Local-energy lower bounds in the ³S sector of the two-electron ion with Z = 1.5

Two electrons move in continuous space around a fixed nucleus of charge 1.5. In atomic units,
H = p₁²/2 + p₂²/2 − 1.5/r₁ − 1.5/r₂ + 1/r₁₂.
The ³S sector has L = 0, even parity and antisymmetry in the positions of 1 and 2. Its continuum starts at E∞ = −1.125, the 1s energy of the one-electron ion. Bound the bottom E₁ of its spectrum from below without knowing any higher level, with gaps relative to the binding energy B = E∞ − E₁.

Bounds and the final range are rounded outwards (lower ends down, upper ends up). Gaps come from the printed numbers.

Barta's inequality. Exchange symmetry forces a node on r₁ = r₂. Take φ = N exp(−S) with N = (r₂² − r₁²), which needn't be normalizable. Writing ψ = φf gives ⟨H⟩ = ∫ |φ|² Σᵢ|∇ᵢf|²/(2mᵢ) + ⟨Hφ/φ⟩, so E₁ is at least the infimum of the local energy Hφ/φ = V + Σᵢ(ΔᵢS − |∇ᵢS|² + 2∇ᵢS·∇ᵢN/N)/(2mᵢ), as the kinetic energy annihilates N. The poles of the potential V cancel if S's slope in each distance is exactly that pair's reduced mass times its attraction, divided by 1 plus the order of N's zero where that pair meets, here 1 × 1.5 and −0.5 × 1/2. That gives S₀ = 1.5r₁ + 1.5r₂ − 0.25r₁₂ and, with θᵢ the angle at particle i,
Hφ/φ = −2.3125 + 0.375 cos θ₁ + 0.375 cos θ₂ + 3/(r₁ + r₂),
whose last term is positive and vanishes far out. The rest is least on a straight line, since a stationary triangle would need all three cosines' coefficients to share a strict sign. With particle 1, 2 or 3 in the middle it is −2.3125, −2.3125 or −1.5625, so E₁ ≥ −2.3125. Dropping the repulsion gives −1.40625, which is better. From above, 142 Hylleraas terms give E₁ ≤ −1.177630, which sets the scale B ≈ 0.05263.

Cubic corrections. Take S = S₀ + P/(ℓ² + r₁² + r₂²) with ℓ = 8, where the cubic P leaves those slopes unchanged wherever two particles meet. Hφ/φ is concave in P, so the best P solves a convex problem. Its terms were dropped one at a time, always the one least missed on a sample of triangles. The table admits them in the reverse order, and gives the best bound so far:
term added | E₁ ≥ | gap/B
(r₁³ + r₂³) | −2.03 | 16
(r₁ + r₂)(r₁r₂ − r₁₂²) | −1.613 | 8.3
r₁₂³ | −1.544 | 7.0
r₁₂² | −1.403 | 4.3
[r₁r₂(r₁ + r₂ − r₁₂) + r₁₂(r₁² + r₂²)/2] | −1.403 | 4.3
(r₁² + r₂²) | −1.402 | 4.3
With all the terms, ℓ = 1 gives −1.517, ℓ = 3 gives −1.443 and ℓ = 20 gives −1.436.

Certificates. Clearing denominators turns Hφ/φ − E into a polynomial of degree 12, and its Bernstein coefficients are checked to be nonnegative on boxes of size and shape that cover all triangles, however large. With P's coefficients rounded, which can cost a little,
P = −0.71(r₁³ + r₂³) proves E₁ ≥ −2.03;
P = −0.71(r₁³ + r₂³) − 0.1(r₁ + r₂)(r₁r₂ − r₁₂²) proves E₁ ≥ −1.619;
P = 0.993r₁₂² − 1.12(r₁³ + r₂³) − 0.165r₁₂³ − 0.295(r₁ + r₂)(r₁r₂ − r₁₂²) proves E₁ ≥ −1.404. On a few triangles, the local energy of S₀ compares as follows with that for the last P, whose three parts use the unrounded slopes:
r₁, r₂, r₁₂ | Hφ/φ for S₀ | S's three slopes | V | terms linear in S | quadratic term | Hφ/φ
3, 6, 3 | −1.98 | 1.20, 0.587, −0.0901 | −0.42 | 0.27 | −0.95 | −1.10
3, 6, 6 | −1.56 | 1.24, 0.592, −0.0119 | −0.58 | 0.36 | −0.93 | −1.15
3, 6, 9 | −1.23 | 1.32, 0.634, −0.0154 | −0.64 | 0.40 | −1.04 | −1.28
9, 12, 15 | −1.64 | 0.929, 0.431, 0.111 | −0.23 | −0.01 | −0.64 | −0.88
12, 15, 3 | −2.20 | 0.896, 0.549, −0.136 | 0.11 | −0.15 | −0.62 | −0.66
18, 24, 30 | −1.72 | 0.972, 0.426, 0.121 | −0.1125 | −0.0137 | −0.6889 | −0.8151

What holds the cubic bound down at ℓ = 8. The dual optimum (uncertified) is a distribution over the triangles where Hφ/φ is least, here with r₁ ≤ r₂. Each row merges nearby triangles and shows the heaviest:
weight | r₁, r₂, r₁₂
48% | infinitely large, as ≈ 0 : 1.00 : 1.00 (flat)
42% | 16.7, 60.6, 76.0
10% | 0.56, 4.37, 3.81 (flat)
< 1% | all others

Higher degrees. Take S = S₀ + P/(ℓ² + r₁² + r₂²)ⁿ, with P of degree 2n + 1 and ℓ from a coarse scan:
n | coefficients | ℓ | E₁ ≥ | gap/B | seconds
1 | 6 | 8 | −1.402 | 4.3 | 1
2 | 23 | 10 | −1.1934 | 0.30 | 4
3 | 55 | 8 | −1.1801 | 0.047 | 20
4 | 106 | 5 | −1.178123 | 0.0094 | 60
So −1.178123 ≤ E₁ ≤ −1.177630. The binding energy lies between 0.052630 and 0.053123.